The bottom of a frustrated band on an infinite decorated chain of four sites per cell

The operator cᵢ† puts a particle on site i. H is the sum of h over all shifts of the site numbers by multiples of 4. Enclose the lowest one-particle energy E₀ for
  (a) h = (c₁†c₂ − c₁†c₄ + 2c₂†c₃ + c₂†c₄ + c₂†c₆ + 2c₂†c₇ + 2c₃†c₈ + h.c.) + 2c₂†c₂ + 2c₄†c₄
  (b) h = (−c₁†c₂ + c₁†c₄ + 2c₂†c₃ − c₂†c₄ − c₂†c₆ − c₂†c₇ + 2c₃†c₈ + h.c.)
  (c) h = (−c₁†c₂ − 2c₁†c₄ − 2c₂†c₃ + c₂†c₄ − 2c₂†c₆ − 2c₂†c₇ − 2c₃†c₈ + h.c.) + c₁†c₁ − c₂†c₂ − c₃†c₃ − c₄†c₄
  (d) h = (c₁†c₂ + 2c₁†c₄ + c₂†c₃ + c₂†c₄ + c₂†c₆ + c₂†c₇ + c₃†c₈ + h.c.) + 2c₁†c₁ + 2c₂†c₂ + c₃†c₃

Bounds, including intermediate ones, are rounded outwards (lower ones down, upper ones up). Percentages come from the rounded numbers as printed.

(a) For amplitudes that gain a phase z = exp(ik) per cell, H becomes
  [0, 1, 0, −1]
  [1, 2 + z + z⁻¹, 2 + 2z, 1]
  [0, 2 + 2z⁻¹, 0, 2z]
  [−1, 1, 2z⁻¹, 2]
Making every hopping negative can only lower E₀, as replacing ψ by |ψ| shows. The least ratio Hψ/ψ of any positive ψ is then a lower bound (Barta). With all hoppings negative and z = 1, (1, 2, 2, 1) goes to (−3, −10, −10, −5), so E₀ ≥ −5.

With the true signs, and x = cos k in [−1, 1], the leading minors of H + 3.2 are
  3.2
  6.4x + 15.64 ≥ 9.24, least at x = −1
  −5.12x + 24.448 ≥ 19.328, least at x = 1
  67.2x² − 17.024x + 5.6896 ≥ 4.6114, least at x ≈ 0.127
The last is never negative and the others are positive, so by Sylvester's criterion E₀ ≥ −3.2. But det(H + 3.1) = 65.6x² − 18.658x − 7.9939 is −9.2037 at x = 0.1, so a level lies below −3.1.

Hence −3.2 ≤ E₀ ≤ −3.1, a gap of 2.4% of the upper bound's depth below the spectrum's mean (at 1). Numerically (uncertified) E₀ ≈ −3.1683, so the upper bound has 68% of the slack.

(b) Now H(z) is
  [0, −1, 0, 1]
  [−1, −z − z⁻¹, 2 − z, −1]
  [0, 2 − z⁻¹, 0, 2z]
  [1, −1, 2z⁻¹, 0]
With all hoppings negative and z = 1, (3, 9, 7, 5) goes to (−14, −47, −37, −26), so E₀ ≥ −37/7 ≥ −5.29.

With the true signs, the leading minors of H + 3.5 are
  3.5
  −7x + 11.25 ≥ 4.25, least at x = 1
  −10.5x + 21.875 ≥ 11.375, least at x = 1
  20x² − 25.75x + 9.0625 ≥ 0.7742, least at x ≈ 0.644
So E₀ ≥ −3.5. But det(H + 3.4) = 19.2x² − 21.568x + 1.1136 is −4.9152 at x = 0.6, so a level lies below −3.4.

Hence −3.5 ≤ E₀ ≤ −3.4, a gap of 2.9% of the upper bound's depth below the spectrum's mean (at 0). Numerically E₀ ≈ −3.4872, so the upper bound has 87% of the slack.

(c) Now H(z) is
  [1, −1, 0, −2]
  [−1, −1 − 2z − 2z⁻¹, −2 − 2z, 1]
  [0, −2 − 2z⁻¹, −1, −2z]
  [−2, 1, −2z⁻¹, −1]
With all hoppings negative and z = 1, (2, 9, 6, 4) goes to (−15, −75, −50, −29), so E₀ ≥ −25/3 ≥ −8.34.

With the true signs, the leading minors of H + 7.6 are
  8.6
  −34.4x + 55.76 ≥ 21.36, least at x = 1
  −295.84x + 299.216 ≥ 3.376, least at x = 1
  105.6x² − 1624.544x + 1526.3856 ≥ 7.4416, least at x = 1
So E₀ ≥ −7.6. But det(H + 7.5) = 104x² − 1554.5x + 1414.8125 is −35.6875 at x = 1, so a level lies below −7.5.

Hence −7.6 ≤ E₀ ≤ −7.5, a gap of 1.4% of the upper bound's depth below the spectrum's mean (at −1/2). Numerically E₀ ≈ −7.5833, so the upper bound has 83% of the slack.

(d) Now H(z) is
  [2, 1, 0, 2]
  [1, 2 + z + z⁻¹, 1 + z, 1]
  [0, 1 + z⁻¹, 1, z]
  [2, 1, z⁻¹, 0]
With all hoppings negative and z = 1, (5, 8, 6, 8) goes to (−14, −25, −18, −24), so E₀ ≥ −25/8 ≥ −3.13.

With the true signs, the leading minors of H + 1.8 are
  3.8
  7.6x + 13.44 ≥ 5.84, least at x = −1
  13.68x + 30.032 ≥ 16.352, least at x = −1
  7.2x² + 6.224x + 3.0176 ≥ 1.6725, least at x ≈ −0.432
So E₀ ≥ −1.8. But det(H + 1.7) = 6.8x² + 3.786x − 1.5729 is −2.0967 at x = −0.3, so a level lies below −1.7.

Hence −1.8 ≤ E₀ ≤ −1.7, a gap of 3.4% of the upper bound's depth below the spectrum's mean (at 5/4). Numerically E₀ ≈ −1.7571, so the upper bound has 57% of the slack.